Rydberg blockade on a 17-site patch of the kagome lattice, at detuning Δ = 0

17 atoms sit on a triangular grid of spacing 1 (dots are empty):
   1   .   .   .
 .   2   3   4   5
   .   6   .   7
 8   9  10  11  12
  13   .  14   .
 .  15  16  17   .
A radius of 2.3 blockades 68 pairs. No such pair may be doubly excited. In units of half the Rabi frequency, H = −Σ σˣᵢ − Δk on the allowed configurations, where k counts excited atoms and Δ = 0. Bound the lowest energy E₀.

Bounds, including those on Hψ/ψ, ⟨k⟩ and the cliques' levels, are rounded outwards (lower ones down, upper ones up). Widths come from the printed bounds.

Keeping the blockade only inside the cliques {1,2,3}, {4,5,7,11,12}, {6,8,9,13}, {10,14,15,16,17} enlarges the space, which can only lower the energy. Each clique is then a superatom whose drive grows as √size, with lowest level −√5 > −2.237, −√4 = −2 and −√3 > −1.733, so E₀ ≥ −2×2.237 − 2 − 1.733 = −8.207.

Off-diagonal elements are ≤ 0, so E₀ ≥ min Hψ/ψ for any ψ > 0 (Barta). The N(k) configurations with k excitations leave at most F(k) atoms free to be excited. Take ψ = 0.48ᵏ. Then Hψ/ψ (last column) is lowest for an excited set that leaves the most free:
k | N | such a set | its free atoms | F | −k/0.48 − 0.48F ≥
0 | 1 | {} | {1…17} | 17 | −8.16
1 | 17 | {1} | {4,5,7…17} | 13 | −8.33
2 | 68 | {1,5} | {8,9,10,13…17} | 8 | −8.01
3 | 77 | {1,8,16} | {4,5,7,12} | 4 | −8.17
4 | 18 | {1,4,8,14} | {} | 0 | −8.34
So this ψ gives E₀ ≥ −8.34. From above, ψ = 0.45ᵏ weights the rows by N×0.2025ᵏ ≈ 1, 3.44, 2.79, 0.639, 0.0303. The unrounded weights give ⟨k⟩ ≥ 1.3997, so E₀ ≤ −(2/0.45)⟨k⟩ ≤ −6.22.

Now let ψ be any function of k. Barta gives E₀ ≥ −8.16 if every ratio r(k) = ψ(k+1)/ψ(k) has F(k)r(k) ≤ 8.16 − k/r(k−1). Rounding each down:
  r(0) = 8.16/17 → 0.48
  r(1) = (8.16 − 1/0.48)/13 → 0.4674
  r(2) = (8.16 − 2/0.4674)/8 → 0.4851
  r(3) = (8.16 − 3/0.4851)/4 → 0.4939
and finally 8.16 − 4/0.4939 ≈ 0.061 ≥ 0. This is a tridiagonal eigenproblem with squared off-diagonals (k+1)F(k) = 17, 26, 24, 16. Rayleigh's upper bound replaces F(k) by its mean (k+1)N(k+1)/N(k), giving 17, 2²×68/17 ≈ 16.0, 3²×77/68 ≈ 10.2, 4²×18/77 ≈ 3.74.

Barta's and Rayleigh's bounds, each optimized separately, with parameters counted after symmetry and widths relative to the 6.5191 that driving provably gains:
  ψ(k), from the two tridiagonal eigenvalues (4 parameters): [−8.1563, −6.2770], 29%
  a factor per excited atom (17 parameters): [−7.7924, −6.4862], 20%
  × a function of k (20 parameters): [−7.0605, −6.4990], 8.6%
  × a factor per free atom (36 parameters): [−6.6211, −6.5179], 1.6%
  × pair factors at distance 2 in the blockade graph (88 parameters, 0.3 s): [−6.5443, −6.5188], 0.39%
  eigenvector (all 181 configurations): [−6.5192, −6.5191]

Elsewhere ψ(k) gives [−3.50, −3.07] at Δ = −4, [−13.00, −10.27] at Δ = 2 and [−80.80, −80.18] at Δ = 20. For large Δ the ends approach −4Δ − 16/Δ and −4Δ − 3.74/Δ.